A triangle in the magnetic field B = 2

The vertices are (0, 0), (9, 3) and (4, 4). Bound the lowest eigenvalue λ₁ of the continuum (−i∇ − A)², with curl A = B and hard walls.

Bounds, including that on |A|, are rounded outwards (lower ones down, upper ones up). Percentages come from the printed bounds.

The flux is 2×12/2π = 3.82 quanta. Take A = B(0.2x − 0.8y + 1.2, 0.2x − 0.2y − 0.2).

corner | A/B | squared
(0, 0) | (1.2, −0.2) | 1.48
(9, 3) | (0.6, 1) | 1.36
(4, 4) | (−1.2, −0.2) | 1.48

So |A| ≤ 1.22B, and by the triangle inequality no √λₙ moves faster than 1.22 per unit of B. If the bound so carried for level n exceeds Ritz value n − 1, Lehmann–Goerisch restores tight lower bounds below n. Each step thus spends at least one level. At B = 0, where Lehmann–Goerisch starts the chain from Liu's bound on a higher level, 2.7045 ≤ λ₁ ≤ 2.7046. Each row carries one bound to the next field, checks it against the Ritz value below it, and encloses λ₁ there.

at the old B | new B | carried bound | Ritz | λ₁
λ₂₇ ≥ 37.07 | 0.02 | (√37.07 − 0.0244)² ≥ 36.77 | λ₂₆ ≤ 35.97 | 2.704 to 2.705
λ₂₃ ≥ 32.65 | 0.04 | (√32.65 − 0.0244)² ≥ 32.37 | λ₂₂ ≤ 31.28 | 2.704 to 2.705
λ₂₁ ≥ 30.46 | 0.06 | (√30.46 − 0.0244)² ≥ 30.19 | λ₂₀ ≤ 28.52 | 2.704 to 2.705
λ₂₀ ≥ 28.20 | 0.08 | (√28.20 − 0.0244)² ≥ 27.94 | λ₁₉ ≤ 27.26 | 2.705 to 2.706
λ₁₈ ≥ 26.53 | 0.16 | (√26.53 − 0.0976)² ≥ 25.53 | λ₁₇ ≤ 24.98 | 2.707 to 2.708
λ₁₇ ≥ 24.76 | 0.18 | (√24.76 − 0.0244)² ≥ 24.51 | λ₁₆ ≤ 23.93 | 2.708 to 2.709
λ₁₆ ≥ 23.73 | 0.2 | (√23.73 − 0.0244)² ≥ 23.49 | λ₁₅ ≤ 23.16 | 2.709 to 2.710
λ₁₅ ≥ 22.79 | 0.32 | (√22.79 − 0.1464)² ≥ 21.41 | λ₁₄ ≤ 20.94 | 2.716 to 2.717
λ₁₄ ≥ 20.73 | 0.38 | (√20.73 − 0.0732)² ≥ 20.06 | λ₁₃ ≤ 19.71 | 2.721 to 2.722
λ₁₃ ≥ 19.59 | 0.42 | (√19.59 − 0.0488)² ≥ 19.16 | λ₁₂ ≤ 18.86 | 2.725 to 2.726
λ₁₂ ≥ 18.80 | 0.5 | (√18.80 − 0.0976)² ≥ 17.96 | λ₁₁ ≤ 17.76 | 2.733 to 2.734
λ₁₁ ≥ 17.61 | 0.62 | (√17.61 − 0.1464)² ≥ 16.40 | λ₁₀ ≤ 16.20 | 2.749 to 2.750
λ₁₀ ≥ 16.13 | 0.74 | (√16.13 − 0.1464)² ≥ 14.97 | λ₉ ≤ 14.79 | 2.768 to 2.769
λ₉ ≥ 14.72 | 0.86 | (√14.72 − 0.1464)² ≥ 13.61 | λ₈ ≤ 13.40 | 2.790 to 2.791
λ₈ ≥ 13.37 | 0.98 | (√13.37 − 0.1464)² ≥ 12.32 | λ₇ ≤ 12.28 | 2.815 to 2.816
λ₇ ≥ 12.19 | 1.2 | (√12.19 − 0.2684)² ≥ 10.38 | λ₆ ≤ 10.32 | 2.870 to 2.871
λ₆ ≥ 10.29 | 1.3 | (√10.29 − 0.122)² ≥ 9.522 | λ₅ ≤ 9.488 | 2.899 to 2.900
λ₅ ≥ 9.445 | 1.5 | (√9.445 − 0.244)² ≥ 8.004 | λ₄ ≤ 7.945 | 2.963 to 2.964
λ₄ ≥ 7.933 | 1.76 | (√7.933 − 0.3172)² ≥ 6.246 | λ₃ ≤ 6.125 | 3.058 to 3.059
λ₃ ≥ 6.123 | 2 | (√6.123 − 0.2928)² ≥ 4.759 | λ₂ ≤ 4.589 | 3.15911 to 3.15917

After 20 steps with 666 quintic functions (7.9 s), 3.15911 ≤ λ₁ ≤ 3.15917, a width of 0.013% of the magnetic shift, which is about 3.15917 − 2.7045 = 0.45467. Also 4.588 ≤ λ₂ ≤ 4.589. The Landau bound λ₁ ≥ B reaches 63% of λ₁, and the diamagnetic bound, which is the field-free 2.7045, reaches 86%. Uncertified, the field-free state has the position covariance C ≈ [0.493, 0.114; 0.114, 0.201], so its shift B² det C/tr C ≈ 0.496 in the best linear gauge is 1.09 times the true one.